Choosing N-representability conditions beyond P, Q and G: 10 electrons in 9 orbitals of acrylic acid with its C1–H7 bond stretched to 1.30 Å

Acrylic acid (C₃H₄O₂, SMILES C=CC(=O)O, with its heavy atoms numbered from the left), with its C1–H7 bond stretched from 1.08 to 1.30 Å. Bond lengths in Å: C1–C2 1.32; C3–O4 1.20; C1–H6 1.08. We keep 10 electrons in 9 atom-centred combinations of RHF/6-31G orbitals, and freeze the other 28. They are 1 = sp(C1→C2), 2 = sp(C2→C1), 3 = sp(O4), 4 = sp(C1→H6), 5 = s(H6), 6 = p(C3), 7 = p(O4), 8 = p(C1), 9 = p(C2).

H = Σ h_pq E_pq + ½ Σ (pq|rs)(E_pq E_rs − δ_qr E_ps), where E_pq = a_p†a_q + b_p†b_q, and a and b annihilate up and down electrons. Our bounds are for this finite model, defined by these rounded integrals, with h_pq = h_qp, (pq|rs) = (qp|rs) = (rs|pq) and all others zero. Repulsion integrals under 4 were replaced by their mean field. All energies are in millihartree.
h11 = −3693, h22 = −3514, h33 = −3888, h44 = −3528, h55 = −2615, h66 = −2741, h77 = −3555, h88 = −3344, h99 = −3130, h12 = −658, h13 = −5, h14 = −96, h15 = −109, h23 = 14, h24 = 19, h25 = −65, h34 = 4, h35 = −6, h45 = −389, h67 = −163, h68 = 5, h69 = −96, h78 = −8, h79 = 1, h89 = −100
(11|11) = 834, (11|22) = 553, (11|33) = 181, (11|44) = 652, (11|55) = 373, (11|66) = 228, (11|77) = 189, (11|88) = 621, (11|99) = 408, (22|22) = 848, (22|33) = 195, (22|44) = 403, (22|55) = 269, (22|66) = 296, (22|77) = 210, (22|88) = 407, (22|99) = 632, (33|33) = 874, (33|44) = 161, (33|55) = 125, (33|66) = 322, (33|77) = 742, (33|88) = 170, (33|99) = 193, (44|44) = 815, (44|55) = 502, (44|66) = 191, (44|77) = 167, (44|88) = 616, (44|99) = 317, (55|55) = 821, (55|66) = 147, (55|77) = 129, (55|88) = 379, (55|99) = 230, (66|66) = 642, (66|77) = 368, (66|88) = 202, (66|99) = 310, (77|77) = 803, (77|88) = 176, (77|99) = 209, (88|88) = 612, (88|99) = 332, (99|99) = 627
(12|12) = 15, (14|14) = 62, (15|15) = 8, (18|18) = 76, (24|24) = 11, (29|29) = 77, (37|37) = 116, (45|45) = 14, (48|48) = 71, (58|58) = 5, (67|67) = 5, (89|89) = 6
(11|12) = 25, (11|13) = −5, (11|14) = 9, (11|15) = 31, (11|25) = −5, (11|34) = 4, (11|45) = −26, (11|89) = −8, (22|12) = 22, (22|14) = 8, (22|15) = 21, (22|24) = −44, (22|25) = −10, (22|45) = −10, (22|69) = −9, (22|79) = 6, (22|89) = −9, (33|14) = −8, (33|15) = 6, (33|24) = −6, (33|45) = −4, (33|67) = −14, (33|69) = −4, (33|79) = 4, (44|12) = −7, (44|14) = 21, (44|15) = 7, (44|24) = 33, (44|34) = 4, (44|89) = −19, (55|14) = 20, (55|15) = −28, (55|24) = 20, (55|25) = −4, (55|45) = 22, (55|89) = −7, (66|14) = −6, (66|15) = 8, (66|24) = −14, (66|45) = −5, (66|67) = −5, (66|69) = −8, (77|14) = −8, (77|15) = 7, (77|24) = −7, (77|45) = −4, (77|67) = −7, (77|69) = −5, (88|12) = 4, (88|14) = 8, (88|15) = 16, (88|24) = 14, (88|45) = −11, (88|89) = −12, (99|14) = 9, (99|15) = 14, (99|24) = −31, (99|25) = −6, (99|45) = −6, (99|69) = −4, (99|79) = 4, (99|89) = −13
(12|14) = 4, (12|24) = −4, (12|89) = 6, (14|15) = −8, (14|45) = 6, (15|45) = −4, (18|19) = 6, (18|28) = 6, (18|29) = 24, (18|48) = 38, (18|49) = −5, (18|58) = 5, (19|29) = 5, (26|29) = −4, (28|29) = 6, (28|48) = 6, (29|48) = 9, (29|49) = −7, (36|37) = −9, (48|49) = −7, (48|58) = 4

How cheaply can we bound the energy E of the lowest singlet to within 1? The variational 2-RDM (two-electron reduced density matrix) lower bound, or bootstrap, is a semidefinite program. Its unknowns are the one- and two-body moments (expectation values), and it minimizes ⟨H⟩ under conditions that the true state meets. The moments that it finds, the minimizer, need not be those of any state. They can be taken real, and averaged over spin rotations and the changes of orbitals' signs that leave H unchanged. We start with the sum rules ⟨N⟩ = 10, ⟨E_pq N⟩ = 10⟨E_pq⟩ and ⟨S²⟩ = 0, and with ⟨O†O⟩ ≥ 0 for every O that removes two electrons (the P condition), adds two (Q) or moves one (G). At each step we try further conditions, going on to larger ones, up to a limit, if none gains much. We shortlist them by their results, and from that list keep the cheapest that meets the target, or else the cheapest that gains at least half as much as the best.

For orbital 1, say, α1 = a1†a1, β1 = b1†b1, α1′ = 1 − α1, n1 = E11, q1 = n1 − 1, S1 is its spin, and s1 projects on single occupation. A configuration lists the number of electrons in each orbital. The upper bound comes from a trial state, here the lowest singlet eigenvector, at −22009.39. Its main configurations, with their weights rounded down, are 112111111 11.8%, 112110211 7.6%, 112201111 5.4%, 022111111 4.7%, 202111111 4.6%, 112200211 3.5%. Numbers are computed in floating point unless they are called proved. Proved bounds are rounded outwards. Unproved energies and gains can be off by 1 in their last digit, as we round them so that they add up. Working uses the printed numbers, an expectation value given without working uses the unrounded moments, and a 0 may be a small number rounded.

Step 1. P, Q and G give −22017.87, which leaves a gap of 8.48. We show a few of the moments, rounded, in units of 10⁻⁵. We mostly pick ones that differ a lot from the trial state's, or that a test below depends on.
moment | meaning | trial state | minimizer
q6q9 | excess electrons in p(C3) times excess electrons in p(C2) | −5616 | −6651
S4·S5 | spin correlation of sp(C1→H6) and s(H6) | −43016 | −43808
S4·S8 | spin correlation of sp(C1→H6) and p(C1) | 1859 | 2884
S6·S8 | spin correlation of p(C3) and p(C1) | 887 | 2561
S6·S9 | spin correlation of p(C3) and p(C2) | −3797 | −6570
E41 | an electron from sp(C1→C2) to sp(C1→H6) | −3032 | −2944
E96 | an electron from p(C3) to p(C2) | 25550 | 27437
Against the trial state, the minimizer changes the terms of H that move no electrons by −12.6. Among the others, it saves most on moving an electron from p(C3) to p(C2) (−4.7), then an electron from sp(C1→C2) to sp(C1→H6) (−1.5).

To find the numbered tests, we scan thousands of simple inequalities at the minimizer, and pick a few that it breaks, favouring short ones with a large estimated gain. For contrast, we sometimes add one that it meets.

(1) Let T = S3 + S4 + S5, the spin of sp(O4), sp(C1→H6) and s(H6), and X = s4 − s3 − s5. If just 4 is singly occupied, X = 1 and a spin is left over, so T² ≥ ¾. Otherwise X ≤ 0. So T² ≥ ¾X.
⟨T² − ¾X⟩ = ⟨(3/2) s3 + (3/2) s5 + 2 S3·S4 + 2 S3·S5 + 2 S4·S5⟩ = (3/2)(41) + (3/2)(58505) + 2(−3) + 2(−7) + 2(−43808) = 183, so it holds. The trial state gives 447.

Erdahl's T2 condition is ⟨O†O + OO†⟩ ≥ 0 for any sum O of products of a creator followed by two annihilators. The three-body terms cancel.
(2) This tests the amplitude for moving two electrons from sp(C2→C1) and sp(C1→H6) to s(H6) with the T2 operators u = b4†a4a5, v = b5†a2a4 and w = b8†a5a8, writing (u,v) for ⟨u†v + vu†⟩.
(u,u) = ⟨α4β4′α5 + α4′β4α5′⟩ = ⟨β4 − α4β4 + α4α5 − β4α5⟩ = 56485 − 27216 + 73 − 29278 = 64
(v,v) = ⟨α2α4β5′ + α2′α4′β5⟩ = ⟨β5 + α2α4 − α2β5 − α4β5⟩ = 43547 + 28428 − 21141 − 29278 = 21556
(w,w) = ⟨α5α8β8′ + α5′α8′β8⟩ = ⟨β8 + α5α8 − α5β8 − α8β8⟩ = 45576 + 19257 − 21304 − 11549 = 31980
(u,v) = ⟨a5†b5†b4a2⟩ = 1119
(u,w) = ⟨a4†b8†b4a8⟩ = −1923
(v,w) = 0
For O = 20u − v + w, (O,O) = 400(64) + 21556 + 31980 − 40(1119) + 40(−1923) − 2(0) = −42544, which is impossible. The trial state gives 27537. Mixing in 42544/70081 ≈ 61% of the trial state would repair it, so alone it can close at most that much of the gap.

(3) X = α6 + α7 + α9 − 1 takes integer values, so X(X − 1) ≥ 0.
⟨½X(X − 1)⟩ = ⟨1 − α6 − α7 − α9 + α6α7 + α6α9 + α7α9⟩ = 100000 − 35488 − 67421 − 51595 + 3432 + 14689 + 36325 = −58, which is impossible. The trial state gives 17.4. So alone it can close at most 58/75.4 ≈ 77% of the gap.

T1 is like T2, but for products of three annihilators. Braces limit O to some orbitals. Three sets in braces give the orbitals for each of O's three factors. Doublet or quartet limits O to that spin. We can ask that a few orbitals have a positive reduced density matrix, with only the electron numbers and spins that the other orbitals can complete. Its higher moments are new unknowns, shared with any other condition on those orbitals.
A condition's cost is its number of Lagrange multipliers: one for an equation or inequality, and r(r + 1)/2 for each spin block with r rows, which makes 10044 for P, Q and G. Its least eigenvalue is that of its matrix at the current minimizer, in the moments' units, with a row for each distinct product of operators. Its gain is the rise in the bound when we add it and solve again. A density matrix has a row for each allowed state. Higher moments are chosen to make the least eigenvalue as large as possible, even where kept conditions share them.
To search for good orbitals for a type of condition, we estimate the gains of many choices, solve with up to three of the most promising, and list the best. Other candidates may just take the orbitals of a numbered test. In all we solve with 15 conditions, and list 11.
condition | cost | least eigenvalue | gain
(3) alone | 1 | – | 0.07
(2) alone | 1 | – | 0.40
(2) with any coefficients | 6 | −109 | 0.41
density matrix of {6,7,9} | 105 | −29 | 0.93
(1) for every choice of orbitals | 252 | – | 0.00
T2 on {4,5,8}†{4,8}{5,8} | 276 | −299 | 0.48
quartet T2 on {2,4,5,8} | 300 | −154 | 0.69
quartet T2 on {1,4,5,8} | 300 | −156 | 0.69
density matrices of all pairs | 540 | −5.9 | 0.02
T1 on {1,2,4,5,8} | 875 | −261 | 1.90
doublet T1 on {2,4}{1,4,5,8,9}{2,4,5,8,9} | 1176 | −388 | 1.96
We keep T1 on {1,2,4,5,8}, and the gap falls to 6.58.

Step 2. The unit is now 10⁻⁴.
moment | meaning | trial state | minimizer
S4·S5 | spin correlation of sp(C1→H6) and s(H6) | −4302 | −4342
S6·S8 | spin correlation of p(C3) and p(C1) | 89 | 241
S6·S9 | spin correlation of p(C3) and p(C2) | −380 | −640
E96 | an electron from p(C3) to p(C2) | 2555 | 2734
E98 | an electron from p(C1) to p(C2) | 8859 | 8738

(4) This tests the amplitude for moving an electron from p(C1) to p(C2) with the T2 operators u = a8†a4a5, v = a9†a4a5 and w = b8†a4b5.
(u,u) = ⟨α4α5α8′ + α4′α5′α8⟩ = ⟨α8 + α4α5 − α4α8 − α5α8⟩ = 4576 + 10 − 2610 − 1959 = 17
(v,v) = ⟨α4α5α9′ + α4′α5′α9⟩ = ⟨α9 + α4α5 − α4α9 − α5α9⟩ = 5145 + 10 − 2872 − 2275 = 8
(w,w) = ⟨α4β5β8′ + α4′β5′β8⟩ = ⟨β8 + α4β5 − α4β8 − β5β8⟩ = 4576 + 2905 − 2466 − 1959 = 3056
(u,v) = ⟨a9†a8 − a9†a8α4 − a9†a8α5⟩ = 4369 − 2491 − 1898 = −20
(u,w) = ⟨a5†b8†b5a8⟩ = 155
(v,w) = ⟨a9†b5†b8a5⟩ = 15
For O = 16u + 16v − w, (O,O) = 256(17) + 256(8) + 3056 + 512(−20) − 32(155) − 32(15) = −6224, which is impossible. The trial state gives 5712.

We solve with 11 conditions, and list 7.
condition | cost | least eigenvalue | gain
(4) with any coefficients | 6 | −12 | 0.05
doublet T1 on {6,7,8}{6,7,9}{6,7,9} | 153 | −55 | 0.73
quartet T2 on {6,7,9}†{6,8,9}{7,8,9} | 171 | −50 | 0.98
quartet T2 on {6,7,8,9} | 300 | −55 | 1.18
T1 on {3,6,7,8,9} | 875 | −57 | 1.04
doublet T1 on {2,4}{1,4,5,8,9}{2,4,5,8,9} | 1176 | −34 | 0.50
T2 on {6,7,8,9}†{6,7}{7,8,9} | 1200 | −57 | 1.17
We keep doublet T1 on {6,7,8}{6,7,9}{6,7,9}, and the gap falls to 5.85.

Step 3. The unit is now 10⁻⁵.
moment | meaning | trial state | minimizer
q6q9 | excess electrons in p(C3) times excess electrons in p(C2) | −5616 | −6229
S6·S9 | spin correlation of p(C3) and p(C2) | −3797 | −5497
S7·S8 | spin correlation of p(O4) and p(C1) | −4128 | −5665
E41 | an electron from sp(C1→C2) to sp(C1→H6) | −3032 | −2793
E96 | an electron from p(C3) to p(C2) | 25550 | 26794

(5) X = α6 + α7 + α9 − α3′ − 1 takes integer values, so X(X − 1) ≥ 0.
⟨½X(X − 1)⟩ = ⟨1 + 2 α3′ − α6 − α7 − α9 − α3′α6 − α3′α7 − α3′α9 + α6α7 + α6α9 + α7α9⟩ = 100000 + 2(97) − 35387 − 67421 − 51425 − 72 − 92 − 71 + 3297 + 15016 + 35912 = −49, which is impossible. The trial state gives 8.2. So alone it can close at most 49/57.2 ≈ 86% of the gap.

We solve with 19 conditions, and list 12.
condition | cost | least eigenvalue | gain
(5) alone | 1 | – | 0.12
quartet T2 on {6,7,9}†{6,8,9}{7,8,9} | 171 | −141 | 0.45
quartet T2 on {6,7,8,9} | 300 | −153 | 0.53
density matrices of all pairs | 540 | 0.04 | 0.00
T1 on {4,5,6,8,9} | 875 | −263 | 0.39
density matrix of {3,6,7,9} | 945 | −2.0 | 0.61
density matrix of {6,7,8,9} | 945 | −4.4 | 0.77
doublet T1 on {1,2,5}{6,8,9}{1,2,4,5} | 1035 | −342 | 0.97
T2 on {6,7,8,9}†{4,5}{1,2,4} | 1200 | −276 | 0.44
T2 on {2,4,5,6,8,9}†{4,8}{4,5,9} | 2676 | −300 | 0.49
T1 on {1,4,5,6,8,9} | 2695 | −312 | 0.89
doublet T1 on {2,5,9}{1,4,5,8}{4,5,6,8,9} | 2926 | −336 | 1.30
We keep the density matrix of {6,7,8,9}, and the gap falls to 5.08.

Step 4. The unit is now 10⁻⁴.
moment | meaning | trial state | minimizer
S6·S9 | spin correlation of p(C3) and p(C2) | −380 | −466
S7·S8 | spin correlation of p(O4) and p(C1) | −413 | −504
S7·S9 | spin correlation of p(O4) and p(C2) | 176 | 239
E41 | an electron from sp(C1→C2) to sp(C1→H6) | −303 | −280
E96 | an electron from p(C3) to p(C2) | 2555 | 2644
Against the trial state, the minimizer changes the terms of H that move no electrons by −6.7. Among the others, it saves most on moving an electron from p(C3) to p(C2) (−2.3), then an electron from sp(C1→C2) to sp(C1→H6) (−0.9).

T2′ extends T2 by letting each of its two squares add its own single annihilators, on any of the same orbitals, to O. The Brillouin conditions are ⟨[H, E_pq]⟩ = 0, which holds in any eigenstate.
We solve with 13 conditions, and list 8.
condition | cost | least eigenvalue | gain
Brillouin conditions | 36 | – | 0.04
quartet T2 on {4,5,8,9} | 300 | −11 | 0.09
doublet T1 on {2,4,5}{4,8,9}{4,6,8,9} | 861 | −21 | 0.41
T1 on {4,5,6,8,9} | 875 | −22 | 0.32
density matrices of {1,4,5,8} and {4,5,8,9} | 1890 | −0.67 | 1.06
doublet T1 on {2,5,9}{1,4,5,8}{4,5,6,8,9} | 2926 | −29 | 1.29
T1 on {1,2,4,5,6,8,9} | 6958 | −33 | 2.60
T2′ on {1,2,4,5,8,9}†{1,4,9}{2,5,9} | 7731 | −22 | 0.97
We keep T1 on {1,2,4,5,6,8,9}, and the gap falls to 2.48.

Step 5.
moment | meaning | trial state | minimizer
S4·S6 | spin correlation of sp(C1→H6) and p(C3) | 6 | −37
S5·S6 | spin correlation of s(H6) and p(C3) | −5 | 37
S5·S7 | spin correlation of s(H6) and p(O4) | 18 | −20
E41 | an electron from sp(C1→C2) to sp(C1→H6) | −303 | −292
E96 | an electron from p(C3) to p(C2) | 2555 | 2607

We solve with 13 conditions, and list 9.
condition | cost | least eigenvalue | gain
density matrix of {2,3,5,8} | 945 | −0.05 | 0.02
doublet T1 on {2,5,9}{1,4,5,8}{4,5,6,8,9} | 2926 | 0.26 | 0.00
quartet T2 on {1,2,3,5,8,9} | 4095 | −3.5 | 0.06
doublet T1 on {1,4,5,7,8}{2,4,5,6,7}{1,2,5,6,7,8} | 5886 | −13 | 0.01
T1 on {1,2,3,4,5,8,9} | 6958 | −4.8 | 0.19
T2′ on {2,3,6,7,9}†{2,3,5,7}{4,5,6,7} | 14080 | −12 | 0.05
T1 on {1,2,3,4,5,6,8,9} | 15792 | −5.2 | 0.39
T2 on {1,2,4,5,6,8,9}†{1,5}{1,2,3,4,5,6,7,8,9} | 30765 | −5.5 | 0.23
all of T1 | 32490 | −16 | 0.78
The last addition has cut the gain of doublet T1 on {2,5,9}{1,4,5,8}{4,5,6,8,9} from 1.29 to 0.00. We keep T1 on {1,2,3,4,5,6,8,9}, and the gap falls to 2.09.

Step 6.
moment | meaning | trial state | minimizer
S4·S6 | spin correlation of sp(C1→H6) and p(C3) | 6 | −35
S5·S6 | spin correlation of s(H6) and p(C3) | −5 | 34
S5·S7 | spin correlation of s(H6) and p(O4) | 18 | −15
E41 | an electron from sp(C1→C2) to sp(C1→H6) | −303 | −291
E96 | an electron from p(C3) to p(C2) | 2555 | 2603

We solve with 5 conditions, and list 4.
condition | cost | least eigenvalue | gain
T1 on {2,3,5,6,7,8,9} | 6958 | −2.0 | 0.07
quartet T2 on {1,2,4,5}†{1,2,4,5,6,7,8,9}{2,3,4,5,6,7,8,9} | 10440 | −5.4 | 0.11
doublet T1 | 28920 | −18 | 0.37
all of T1 | 32490 | −18 | 0.39
We keep doublet T1, and the gap falls to 1.72.

In one more step we solve with 4 conditions, but the one that we would keep narrows the gap by only 10%. We stop without it.

These six additions cost 53643, and fall short of the target. Leaving out each addition in turn would lose 0.00, 0.00, 0.36, 0.00, 0.01 and 0.37. For comparison, P, Q and G would leave 2.05 with all of T1 at a cost of 32490, or 0.14 with all of T2′ at a cost of 332028.

For the conditions that we kept, the Lagrange multipliers write H as a constant plus terms with nonnegative expectation values (a sum-of-squares certificate, too long to print). Rounding them and the trial state, checking in exact arithmetic and rounding the result outwards proves −22011.11 ≤ E ≤ −22009.38.
Evaluating the certificate in the trial state shows where the remaining gap is, rounded so as to add up: 0.05 in P, 0.05 in Q, 0.72 in G, 0.07 in the density matrix of {6,7,8,9}, 0.04 in T1 on {1,2,3,4,5,6,8,9} and 0.79 in doublet T1. The other conditions have under 0.01 each.